Ground state of 10 particles with the inverse-cube repulsion 1/r³ in a 2D harmonic trap

10 identical classical particles move in 2 dimensions, each with the energy U = ρ²/2 at distance ρ from the centre. Each of the 45 pairs adds v = 1/r³, with r the straight-line distance. Enclose the lowest energy E₀ over all configurations.

Bounds are rounded outwards (lower ones down, upper ones up). Gaps come from the printed bounds, and shares of the gap are rounded so that they add up.

The tangent in r² at r = 1.98 gives v ≥ 0.32206 − 0.049291r² (rounded outwards). As Σ_pairs r² ≤ 10 Σρ², each particle is left with U − 0.49291ρ² ≥ 0, and E₀ ≥ 14.49. A regular 10-gon at ρ = 1.74 has the distances 1.075, 2.045, 2.815, 3.31, 3.48. Unrounded, they give v = 0.804, 0.117, 0.0448, 0.0276, 0.0237, with U = 1.5138, so E₀ ≤ 25.20.

The best of 600 numerical descents (one mirror line), with its particles grouped by ρ, and with distances and energies from the unrounded positions:
particles | ρ | azimuths φ (°) | nearest r | ΣU | Σv within
3 | 0.73 | 60 180 300 | 1.25 to 1.26 | 0.7947 | 1.4972
7 | 1.68 to 1.96 | 0 50 104 152 208 256 310 | 1.25 to 1.46 | 11.8334 | 2.1875
Pairs between rows add 4.7341. The total, verified and rounded up, gives E₀ ≤ 21.047.

Let K(x, x′) = Σ_m K_m(ρ, ρ′) cos m(φ − φ′). If each K_m is a positive semidefinite form in a few functions of ρ, then Σ_ij K, with i = j included, is a sum of squares. Subtracting it and sharing the one-body terms among the pairs gives E₀ ≥ 45 min [v − 2K(x, x′) + W(x) + W(x′)] with W = [U − K(x, x)]/9. With functions adapted to the trial configuration above, a semidefinite program picks K at sampled positions, and the minimum is then bounded rigorously on small cells, and far out by the growth of U. Its dual, the relaxed optimum, is a pair distribution that no configuration need have. The table gives its (uncertified) particle count and mean ρ in zones cut midway between the rows above. Gaps are relative to 10a|v′(a)| = 14.6, with a = 1.27 the median nearest distance.
functions for m = 0, 1, … | relaxed optimum | lower bound | gap | seconds
3 1 1 | 5.79 at 0.86, 4.21 at 1.8 | 16.09 | 34% | 4.5
3 2 1 1 1 | 5.14 at 1.12, 4.86 at 1.63 | 18.28 | 19% | 5.0
5 3 2 2 2 1 1 | 2.79 at 0.72, 7.21 at 1.75 | 20.545 | 3.4% | 5.4
6 4 4 3 3 3 2 2 1 1 1 | 2.59 at 0.69, 7.41 at 1.79 | 20.925 | 0.84% | 6.4
8 6 6 5 5 4 4 3 3 3 2 2 2 1 1 | 2.56 at 0.68, 7.44 at 1.79 | 20.978 | 0.47% | 13

A harmonic costs nothing on a thin ring where its own sum vanishes. On the trial's largest row, the unrounded angles give Σ_ij cos m(φ − φ′) = 0.0005, 0.0003, 0.13, 0.22, 0.003, 0.01, 47.55, 0.05, 0.01, 1.5, 1.57, 0.02, 0.01, 43.39 for m = 1 to 14. Of the best kernel's gap of 0.069 (with shares from unrounded values), 33% is the trial's Σ_ij K, led by m = 0 (11%), m = 4 (10%) and m = 3 (3%). Passing from sampled positions to whole cells loses 15%, and the rest is pairs above the minimum.

The number n of particles with ρ < 1.1875 is 3 in the trial and 2.56 in the best kernel's relaxed optimum. Once n is fixed, pairs with two, one or no particles there can have separate minima. For n = 3 a new kernel gives 3 × 0.476825 + 21 × 0.468701 + 21 × 0.462566 ≥ 20.987. One more kernel is made for n = 0 to 2 together and one for n = 4 to 10 together (41 s in all), and each n takes the best bound from any kernel, the earlier ones included:
n | E, at least
0 | 21.296
1 | 21.169
2 | 21.023
3 | 20.987
4 | 21.105
5 | 21.301
6 to 10 | 21.493
Bounds above 21.047 rule out all but n = 2 and 3 for a ground state. In all, 20.987 ≤ E₀ ≤ 21.047, a gap of 0.41% against the tangent's 45%.